H at 2 bohr from a hard wall, in a magnetic field of 0.4, m = −1: a lower bound from the local energy, built term by term

An electron moves at distance r from a nucleus of charge 1 fixed at the origin. A magnetic field of strength 0.4 is parallel to z. In the symmetric gauge, and with spin left out, it adds 0.4²/8 times the squared distance from the axis, and 0.4/2 times the angular momentum about it. A hard wall confines it to z ≥ −2. E is the lowest level with angular momentum −1 about the z axis. In atomic units
  H = −∇²/2 + V, with V = −1/r + (r² − z²)/50 − 1/5.
A large variational calculation gives E ≈ −0.067882 (computed). The task is to prove a lower bound without a basis set.

The configurations are |z| ≤ r with z ≥ −2. The lowest state is unique and has no nodes beyond those that its symmetry forces, so it is χ times a function of r and z, where χ = x − iy. As ∇²χ = 0, ∇²(χf) = χΔf, where Δf = ∇²f + 2∇χ·∇f/χ. Then
  |∇r|² = 1, |∇z|² = 1, ∇r·∇z = z/r, Δr = 4/r, Δz = 0.

The local energy of φ = χ exp(−S) is
  W = Hφ/φ = V + ΔS/2 − |∇S|²/2.
For any state ψ of this form, integration by parts gives ⟨ψ|H − W|ψ⟩ = ∫|∇ψ − ψ∇φ/φ|²/2 ≥ 0, so E ≥ inf W (Barta's inequality). Here S must be finite inside the region. It may have cusps, but no kink across a surface, which would add a delta function to W. W is concave in the coefficients of S, so optimizing them is a convex problem with one constraint for each configuration, and only a few constraints are active. Adding a multiple of f to S changes W at the rate Δf/2 − ∇S·∇f. It can raise the best bound by at most its coefficient times the sum of these rates, weighted by the active constraints' Lagrange multipliers. Limits are for ε → 0⁺. Where W diverges, the constraint is that its leading coefficient is not negative, and the rates are those of that coefficient. The rates use the printed coefficients. Multipliers and optimized values are only computed. The multipliers add up to 1, apart from those where W diverges, and negligible ones are left out. “Proved” means that W ≥ the bound, with its denominators cleared, was verified rigorously for all configurations by Bernstein subdivision. Proved bounds are rounded down, and the gaps and their percentages come from the bounds and E as printed.

Start with S = αr + βz + γ ln(2 + z), for which
  W = (2α − 1)/r + (r² − z²)/50 − α²/2 − 1/5 − γ/(2(2 + z)²) − (β + γ/(2 + z))²/2 − αz(β + γ/(2 + z))/r.
With γ = −0.05, β = −0.1 and α = 0.6, E ≥ −0.33 is proved, which leaves a gap of 0.26 to the computed E.
At the optimum, the active constraints are:
  (1) r = 1/ε, z = 1/ε (far away, along +z): W → −α²/2 − αβ − β²/2 − 1/5, multiplier 0.61
  (2) r = 1.33, z = −1.33 (along −z): multiplier 0.39
Constraint (2) lies on r = −z, where
  W = (1 − 2α)/z − 1/5 − γ/(2(2 + z)²) − (α − β − γ/(2 + z))²/2.

Each new term comes from a scan of simple ones, with constants sized from the variational wave function. Every candidate in turn is added, with all the coefficients roughly optimized, and one is picked by how much of the gap it closes, with a penalty for a long Δf. The other candidates shown are sampled afterwards, favouring those that gain, but leaving out any that beat it or nearly tie. Pairs of the candidates shown are tried too, though some may be skipped. A pair is kept only if it looks clearly better than those tried that include the term picked and have no tiny coefficient. The search also tries dropping a term that it added earlier, or changing any constant in it. These tries are reported only when they are adopted.

Round 1. About 70 candidates are tried for a term δf, including these:
  f = (r² − z²)/(30 + r²), Δf = 8/(30 + r²) − 18r²/(30 + r²)² + 18z²/(30 + r²)² + 8r⁴/(30 + r²)³ − 8r²z²/(30 + r²)³.
  f = z(r² − z²)/(10 + r), Δf = 8z/(10 + r) − 10rz/(10 + r)² + 10z³/(r(10 + r)²) + 2r²z/(10 + r)³ − 2z³/(10 + r)³.
  f = ln(5 + r + z), Δf = 4/(r(5 + r + z)) − 2/(5 + r + z)² − 2z/(r(5 + r + z)²).
  f = z(r² − z²)/(3 + r), Δf = 8z/(3 + r) − 10rz/(3 + r)² + 10z³/(r(3 + r)²) + 2r²z/(3 + r)³ − 2z³/(3 + r)³.
  f = r(r² − z²)/(1 + r), Δf = 2(8r² − 4z² + 11r³ − 3rz² + 4r⁴)/(r(1 + r)³).
  f = r² − z², Δf = 8.
  f = ln(10 + r), Δf = 4/(r(10 + r)) − 1/(10 + r)².
With all the coefficients optimized again:
  f | rates at (1), (2) | weighted sum | best δ | bound
  (r² − z²)/(30 + r²) | 0, 0.13 | 0.051 | 2.2 | −0.242
  z(r² − z²)/(10 + r) | 4, −0.47 | 2.3 | 0.10 | −0.210
  ln(5 + r + z) | 0, 0.30 | 0.12 | 3.0 | −0.224
  z(r² − z²)/(3 + r) | 4, −1.2 | 2.0 | 0.065 | −0.216
  r(r² − z²)/(1 + r) | 4, 2.3 | 3.3 | 0.069 | −0.117
  r² − z² | 4, 4 | 4 | 0.067 | −0.110
  ln(10 + r) | 0, 0.060 | 0.023 | 5.4 | −0.282
Keep r² − z², so that S = αr + βz + γ ln(2 + z) + δ(r² − z²).
With δ = 0.067, γ = −0.55, β = 0.096 and α = 0.502, E ≥ −0.111 is proved, which leaves a gap of 0.043.
At the optimum, the active constraints are:
  (1) r = 3.24, z = 0.62 (at 79° to +z): multiplier 0.69
  (2) r = 1/ε, z = 1/ε (far away, along +z): W → −α²/2 − αβ − β²/2 + 4δ − 1/5, multiplier 0.19
  (3) r = 0.87, z = −0.87 (along −z): multiplier 0.12
  (4) r = ε, z = 0 (at the origin, at 90° to +z): εW → 2α − 1, multiplier 0.068

Round 2. About 70 candidates are tried for a term ηf, including these:
  f = z(r² − z²)/(1 + r)², Δf = 8z/(1 + r)² − 20rz/(1 + r)³ + 20z³/(r(1 + r)³) + 6r²z/(1 + r)⁴ − 6z³/(1 + r)⁴.
  f = z²/r, Δf = 2/r − 6z²/r³.
  f = rz, Δf = 6z/r. It makes ε²W → −2η² at r = 1/ε, z = 1/ε, so η = 0.
  f = z², Δf = 2. It makes ε²W → −2η² at r = 1/ε, z = 1/ε, so η = 0.
  f = ln(2 + r² − z²), Δf = 8/(2 + r² − z²) − 4r²/(2 + r² − z²)² + 4z²/(2 + r² − z²)².
  f = 1/(2 + r + z), Δf = −8/(r(2 + r + z)³).
  f = z/(10 + r)², Δf = 6z/(10 + r)⁴ − 12z/(r(10 + r)³).
With all the coefficients optimized again:
  f | rates at (1), (2), (3), (4) | weighted sum | best η | bound
  z(r² − z²)/(1 + r)² | −0.10, 0, −1.0, 0 | −0.19 | −0.021 | −0.108
  z²/r | 0.31, −0.60, −3.2, 1 | −0.22 | −0.0068 | −0.110
  ln(2 + r² − z²) | −0.29, 2, 2, 0 | 0.42 | 0.047 | −0.103
  1/(2 + r + z) | 0.020, 0, −0.57, −0.5 | −0.089 | −0.55 | −0.088
  z/(10 + r)² | 0.00015, 0, 0.011, 0 | 0.0014 | 26 | −0.094
Keep 1/(2 + r + z), so that S = αr + βz + γ ln(2 + z) + δ(r² − z²) + η/(2 + r + z).
With η = −0.6, δ = 0.074, γ = −0.91, β = 0.193 and α = 0.4085, E ≥ −0.0887 is proved, which leaves a gap of 0.021.
At the optimum, the active constraints are:
  (1) r = 2.86, z = 0.87 (at 72° to +z): multiplier 0.89
  (2) r = 1/ε, z = 1/ε (far away, along +z): W → −α²/2 − αβ − β²/2 + 4δ − 1/5, multiplier 0.04
  (3) r = 0.5, z = 0.5 (along +z): multiplier 0.04
  (4) r = 1.58, z = −1.58 (along −z): multiplier 0.03
Constraint (3) lies on r = z, where
  W = (2α − 1)/z + 4δ − 1/5 − 2η/(z(2 + 2z)²) + 4η/(2 + 2z)³ − γ/(2(2 + z)²) − (α + β − 2η/(2 + 2z)² + γ/(2 + z))²/2.

Round 3. About 60 candidates are tried for a term ζf, including these:
  f = 1/(5 + r − z), Δf = −20/(r(5 + r − z)³).
  f = (r² − z²)/(3 + r), Δf = 8/(3 + r) − 8r/(3 + r)² + 8z²/(r(3 + r)²) + 2r²/(3 + r)³ − 2z²/(3 + r)³.
  f = r², Δf = 10. It makes ε²W → −2ζ² at r = 1/ε, z = 1/ε, so ζ = 0.
  f = z²/(10 + r)², Δf = 2/(10 + r)² − 16z²/(r(10 + r)³) + 6z²/(10 + r)⁴.
One more from the sample is left out, because its weighted sum of rates is unreliable.
With all the coefficients optimized again:
  f | rates at (1), (2), (3), (4) | weighted sum | best ζ | bound
  1/(5 + r − z) | 0.00521, 0, −0.16, 0.0599 | 0.000034 | no gain (meaning under about 1% of what is left to gain)
  (r² − z²)/(3 + r) | −0.17, 0, 1.1, 0.87 | −0.081 | −0.14 | −0.0803
  z²/(10 + r)² | 0.0054, 0, 0.0025, −0.049 | 0.0034 | 3.3 | −0.0788
Keep z²/(10 + r)², so that S = αr + βz + γ ln(2 + z) + δ(r² − z²) + η/(2 + r + z) + ζz²/(10 + r)².
With ζ = 3.4, η = −0.9, δ = 0.078, γ = −0.845, β = 0.135 and α = 0.392, E ≥ −0.0792 is proved, which leaves a gap of 0.011.
At the optimum, the active constraints are:
  (1) r = 3.19, z = 0.84 (at 75° to +z): multiplier 0.715
  (2) r = 7, z = 7 (along +z): multiplier 0.11
  (3) r = 0.82, z = 0.82 (along +z): multiplier 0.1
  (4) r = 1.94, z = −1.31 (at 132° to +z): multiplier 0.07
  (5) r = 1.57, z = −1.57 (along −z): multiplier 0.005

Round 4. About 55 candidates are tried for a term κf, including these:
  f = z²/(3 + r)², Δf = 2/(3 + r)² − 16z²/(r(3 + r)³) + 6z²/(3 + r)⁴.
  f = z²/(1 + r)², Δf = 2/(1 + r)² − 16z²/(r(1 + r)³) + 6z²/(1 + r)⁴.
  f = z/(1 + r)², Δf = 6z/(1 + r)⁴ − 12z/(r(1 + r)³).
  f = 1/(5 + r + z), Δf = −20/(r(5 + r + z)³).
  f = z(r² − z²)/(1 + r)².
  f = r²/(3 + r), Δf = 10/(3 + r) − 8r/(3 + r)² + 2r²/(3 + r)³.
With all the coefficients optimized again:
  f | rates at (1), (2), (3), (4), (5) | weighted sum | best κ | bound
  z²/(3 + r)² | 0.025, −0.054, −0.076, −0.12, −0.29 | −0.0055 | −0.18 | −0.0784
  z²/(1 + r)² | 0.056, −0.073, −0.71, −0.32, −0.84 | −0.066 | −0.040 | −0.0771
  z/(1 + r)² | 0.0059, −0.00030, −0.78, 0.12, 0.17 | −0.065 | −0.15 | −0.0748
  1/(5 + r + z) | 0.0062, 0.0028, −0.023, −0.029, −0.051 | 0.00016 | no gain
  z(r² − z²)/(1 + r)² | −0.15, 0.44, 0.99, 0.13, −0.95 | 0.045 | 0.0050 | −0.0787
  r²/(3 + r) | −0.13, −0.22, 0.94, −0.14, −0.48 | −0.035 | −0.070 | −0.0779
Keep z/(1 + r)², so that S = αr + βz + γ ln(2 + z) + δ(r² − z²) + η/(2 + r + z) + ζz²/(10 + r)² + κz/(1 + r)².
With κ = −0.14, ζ = 4.7, η = −1.3, δ = 0.0848, γ = −0.89, β = 0.144 and α = 0.3364, E ≥ −0.075 is proved, which leaves a gap of 0.0071.

In all, S = 0.3364r + 0.144z − 0.89 ln(2 + z) + 0.0848(r² − z²) − 1.3/(2 + r + z) + 4.7z²/(10 + r)² − 0.14z/(1 + r)²
gives E ≥ −0.075. The gap is 2.7% of the first one. Optimized, all the terms give −0.0748, and leaving out one that was added earlier would give:
  without r² − z²: −0.240
  without 1/(2 + r + z): −0.104
  without z²/(10 + r)²: −0.0872